A lower bound worked in full for SbH₃⁺ with Sb–H1 at 3.4 Å, (3e, 3o)

The model geometry is C3v, with these bond lengths in Å: each Sb–H 1.68. Angle: H1–Sb–H2 110°. From there Sb–H1 is set to 3.4 Å, the pieces moving rigidly. H is the Coulomb Hamiltonian of 3 electrons in the 3 natural orbitals of a ²A′ CASSCF/def2-SVP (core potential on Sb) solution, with 11 inner orbitals (7 a′, 4 a″) kept full.

Orbitals (Cs labels; main atomic weights):
1 (a′): on Sb; Sb 5s 55%, Sb 5p 40%
2 (a′): H1 1s
3 (a′): Sb 5p

With E_pq = Σ_σ a†_pσ a_qσ, and leaving out the constant energy of the nuclei and inner orbitals, H = Σ h_pq E_pq + ½ Σ (pq|rs)(E_pq E_rs − δ_qr E_ps). The integrals below, rounded to whole millihartrees (mEh), define this finite model, whose lower bounds say nothing about the continuum. Those not related to them by permutation symmetry are zero.
h₁₁ = −1307, h₂₂ = −999, h₃₃ = −1048, h₁₂ = 5, h₁₃ = −32, h₂₃ = 29
(11|11) = 431, (22|22) = 615, (33|33) = 418, (11|22) = 176, (11|33) = 398, (22|33) = 180
(12|12) = 3, (13|13) = 93, (23|23) = 8
(11|12) = 15, (11|13) = 2, (11|23) = −20, (12|13) = −10, (12|22) = −23, (12|23) = −4, (12|33) = 12, (13|22) = 28, (13|23) = 6, (13|33) = 2, (22|23) = 49, (23|33) = −22

Enclose its lowest doublet energy E by a trial state and a certificate short enough to check.

Energy bounds are rounded outwards (lower ones down, upper ones up), and floors on eigenvalues and the certificate's constant are rounded down. Gaps come from the printed energies.

The determinant Φ with occupations |210⟩ has E₀ = 2h₁₁ + h₂₂ + (11|11) + 2(11|22) − (12|12) = −2833. These orthogonal functions have its spin:
E₃₁²Φ/2, with coupling to Φ (13|13) = 93, lies −2h₁₁ + 2h₃₃ − (11|11) + (33|33) − 2(11|22) + 2(22|33) + (12|12) − (23|23) = 508 above it
E₂₁E₃₁Φ, with coupling to Φ (12|13) = −10, lies −2h₁₁ + h₂₂ + h₃₃ − (11|11) + (22|22) − 2(11|22) + 2(22|33) + (12|12) − (23|23) = 754 above it
On Φ and these, H − E₀ has the lower triangle [0; 93, 508; −10, 56, 754]. The coefficients 1, −0.18, 0.03 give E ≤ −2833 − 17.547/1.0333 ≤ −2849.98. Full CI, which is numerically exact, gives E ≤ −2850.334, so the correlation energy E₀ − E is 17.334 mEh.

On 3 electrons, H is a sum over pairs of K = (h + h′)/2 + v, where h and h′ act on the pair's two electrons and v is their repulsion. A doublet has on average 1.5 singlet and 1.5 triplet pairs. Each costs at least K's lowest eigenvalue for its spin (the D condition). The normalized pair 11 has 2×(−1307)/2 + 431 = −876.0, and 12 has (−1307 − 999)/2 + 176 ± 3. Here are K's blocks, as rounded lower triangles, each with a floor on its eigenvalues that was proved by exact elimination.
Singlet 11, 12, 13, 22, 23, 33: [−876.0; 24.7, −974.0; −19.8, −15.5, −686.5; 3.0, −29.0, −5.7, −384.0; −14.1, 8.0, 20.5, 89.8, −835.5; 93.0, 8.5, −19.8, 8.0, −10.6, −630.0] ≥ −984.2
Triplet 12, 13, 23: [−980.0; 4.5, −872.5; −16.0, 8.5, −851.5] ≥ −982.3
So E ≥ −1.5×984.2 − 1.5×982.3 ≥ −2949.8, a gap of 574% of the correlation energy.

Holes give the Q condition. The full shell has the Fock elements F₁₁ = −1307 + 431 + 2×176 − 3 + 2×398 − 93 = 176, F₂₂ = −999 + 615 + 2×176 − 3 + 2×180 − 8 = 317, F₃₃ = −1048 + 418 + 2×398 − 93 + 2×180 − 8 = 425, F₁₂ = 15, F₁₃ = 32 and F₂₃ = 26, and the energy tr(h + F) = −2436. Its 3 holes have −F for h and the same repulsion, and form 1.5 singlet and 1.5 triplet pairs.
Singlet 11, 12, 13, 22, 23, 33: [255.0; 10.6, −67.5; −19.8, −43.0, 190.5; 3.0, −43.1, −5.7, 298.0; −14.1, 8.0, 10.5, 50.9, −183.0; 93.0, 8.5, −19.8, 8.0, −49.5, −7.0] ≥ −203.3
Triplet 12, 13, 23: [−73.5; −23.0, 4.5; −16.0, −1.5, −199.0] ≥ −201.2
So E ≥ −2436 − 1.5×203.3 − 1.5×201.2 ≥ −3042.8, a gap of 1110%.

Subtracting squares first does better. Let γ_pq = ⟨E_pq⟩ and Γ_pq,rs = Σ_στ ⟨a†_pσ a†_qτ a_sτ a_rσ⟩ = Γ_qp,sr = Γ_rs,pq in a real state, so that ⟨H⟩ = Σ h_pq γ_pq + ½ Σ (pr|qs) Γ_pq,rs. ‖B‖² is ⟨B†B⟩ summed over any spin components, P†_pq = a†_p↑a†_q↓ + a†_q↑a†_p↓ (one term if p = q), and σ_pq = a†_p σ a_q with Pauli's matrices.
s₁ = ‖P†₂₂ − 0.12P†₁₂‖² = 1.0288 − 0.0144γ₁₁ − 1.0144γ₂₂ + 0.24γ₁₂ + 0.0144Γ₁₂,₁₂ + 0.0144Γ₁₂,₂₁ + 0.5Γ₂₂,₂₂ − 0.24Γ₁₂,₂₂
s₂ = ‖P†₁₁ − 0.55P†₁₃ + 0.19P†₃₃ + 0.16P†₁₂‖² = 1.6923 − 1.3281γ₁₁ − 0.0256γ₂₂ − 0.3386γ₃₃ − 0.32γ₁₂ + 1.309γ₁₃ + 0.176γ₂₃ + 0.5Γ₁₁,₁₁ + 0.0256Γ₁₂,₁₂ + 0.0256Γ₁₂,₂₁ + 0.3025Γ₁₃,₁₃ + 0.3025Γ₁₃,₃₁ + 0.01805Γ₃₃,₃₃ + 0.32Γ₁₁,₁₂ − 1.1Γ₁₁,₁₃ + 0.19Γ₁₁,₃₃ − 0.176Γ₁₂,₁₃ − 0.176Γ₁₂,₃₁ + 0.0608Γ₁₂,₃₃ − 0.209Γ₁₃,₃₃
s₃ = ‖P†₁₃ + 0.54P†₁₁ + 0.09P†₃₃ − 0.05P†₁₂‖² = 2.3047 − 1.2941γ₁₁ − 0.0025γ₂₂ − 1.0081γ₃₃ + 0.054γ₁₂ − 1.26γ₁₃ + 0.1γ₂₃ + 0.1458Γ₁₁,₁₁ + 0.0025Γ₁₂,₁₂ + 0.0025Γ₁₂,₂₁ + Γ₁₃,₁₃ + Γ₁₃,₃₁ + 0.00405Γ₃₃,₃₃ − 0.054Γ₁₁,₁₂ + 1.08Γ₁₁,₁₃ + 0.0486Γ₁₁,₃₃ − 0.1Γ₁₂,₁₃ − 0.1Γ₁₂,₃₁ − 0.009Γ₁₂,₃₃ + 0.18Γ₁₃,₃₃
s₄ = ‖σ₁₃ − 0.18σ₃₁ + 0.05σ₂₁ + 0.03σ₂₂‖² = 0.1047γ₁₁ + 0.0027γ₂₂ + 3γ₃₃ + 0.009γ₁₂ − 0.005Γ₁₂,₁₂ − 0.0025Γ₁₂,₂₁ − 2.0648Γ₁₃,₁₃ − 1.0324Γ₁₃,₃₁ − 0.0027Γ₂₂,₂₂ − 0.3Γ₁₁,₂₃ + 1.08Γ₁₁,₃₃ + 0.036Γ₁₂,₁₃ − 0.009Γ₁₂,₂₂ − 0.0984Γ₁₂,₂₃ + 0.018Γ₁₂,₃₁ − 0.0492Γ₁₂,₃₂

In ⟨H⟩ − 174.1s₁ − 85.9s₂ − 43.4s₃ − 52.7s₄, these coefficients change:
constant: −1.0288×174.1 − 1.6923×85.9 − 2.3047×43.4 ≥ −424.51
γ₁₁: −1307 + 0.0144×174.1 + 1.3281×85.9 + 1.2941×43.4 − 0.1047×52.7 ≈ −1139.76
γ₂₂: −999 + 1.0144×174.1 + 0.0256×85.9 + 0.0025×43.4 − 0.0027×52.7 ≈ −820.23
γ₃₃: −1048 + 0.3386×85.9 + 1.0081×43.4 − 3×52.7 ≈ −1133.26
γ₁₂: 10 − 0.24×174.1 + 0.32×85.9 − 0.054×43.4 − 0.009×52.7 ≈ −7.11
γ₁₃: −64 − 1.309×85.9 + 1.26×43.4 ≈ −121.76
γ₂₃: 58 − 0.176×85.9 − 0.1×43.4 ≈ 38.54
Γ₁₁,₁₁: 215.5 − 0.5×85.9 − 0.1458×43.4 ≈ 166.22
Γ₁₂,₁₂: 176 − 0.0144×174.1 − 0.0256×85.9 − 0.0025×43.4 + 0.005×52.7 ≈ 171.45
Γ₁₂,₂₁: 3 − 0.0144×174.1 − 0.0256×85.9 − 0.0025×43.4 + 0.0025×52.7 ≈ −1.68
Γ₁₃,₁₃: 398 − 0.3025×85.9 − 43.4 + 2.0648×52.7 ≈ 437.43
Γ₁₃,₃₁: 93 − 0.3025×85.9 − 43.4 + 1.0324×52.7 ≈ 78.02
Γ₂₂,₂₂: 307.5 − 0.5×174.1 + 0.0027×52.7 ≈ 220.59
Γ₃₃,₃₃: 209 − 0.01805×85.9 − 0.00405×43.4 ≈ 207.27
Γ₁₁,₁₂: 30 − 0.32×85.9 + 0.054×43.4 ≈ 4.86
Γ₁₁,₁₃: 4 + 1.1×85.9 − 1.08×43.4 ≈ 51.62
Γ₁₁,₂₃: −20 + 0.3×52.7 = −4.19
Γ₁₁,₃₃: 93 − 0.19×85.9 − 0.0486×43.4 − 1.08×52.7 ≈ 17.65
Γ₁₂,₁₃: −40 + 0.176×85.9 + 0.1×43.4 − 0.036×52.7 ≈ −22.44
Γ₁₂,₂₂: −46 + 0.24×174.1 + 0.009×52.7 ≈ −3.74
Γ₁₂,₂₃: −8 + 0.0984×52.7 ≈ −2.81
Γ₁₂,₃₁: −20 + 0.176×85.9 + 0.1×43.4 − 0.018×52.7 ≈ −1.49
Γ₁₂,₃₂: 56 + 0.0492×52.7 ≈ 58.59
Γ₁₂,₃₃: 12 − 0.0608×85.9 + 0.009×43.4 ≈ 7.17
Γ₁₃,₃₃: 4 + 0.209×85.9 − 0.18×43.4 ≈ 14.14
Sharing each, unrounded, among its equal moments gives new integrals, and a new K.
Singlet 11, 12, 13, 22, 23, 33: [−807.32; 0.92, −810.23; −6.55, −2.33, −621.06; 3.00, −5.16, −5.66, −379.04; −2.96, −2.55, 16.22, 82.92, −788.75; 17.65, 5.07, −33.05, 8.00, −17.49, −718.72] ≥ −810.73
Triplet 12, 13, 23: [−806.86; −0.84, −777.11; −0.26, 4.22, −804.75] ≥ −806.91
So E ≥ −424.51 − 1.5×810.73 − 1.5×806.91 = −2850.97, a gap of 3.7%, and with the short trial state −2850.97 ≤ E ≤ −2849.98.

What each square buys, with the weights optimized afresh each time:
square | E ≥ with those up to it | E ≥ with all but it
s₁ | −2882.1 | −2920.6
s₂ | −2868.6 | −2878.0
s₃ | −2858.1 | −2858.4
s₄ | −2851.0 | −2858.1

A semidefinite program over all squares of aa, a†a† and a†a (DQG) certifies −2850.385 (a gap of 0.29%, in 0.03 s). Adding T1 and T2′, the sums of two squares of cubic operators whose three-electron terms cancel, gives −2850.335 (exact but for rounding).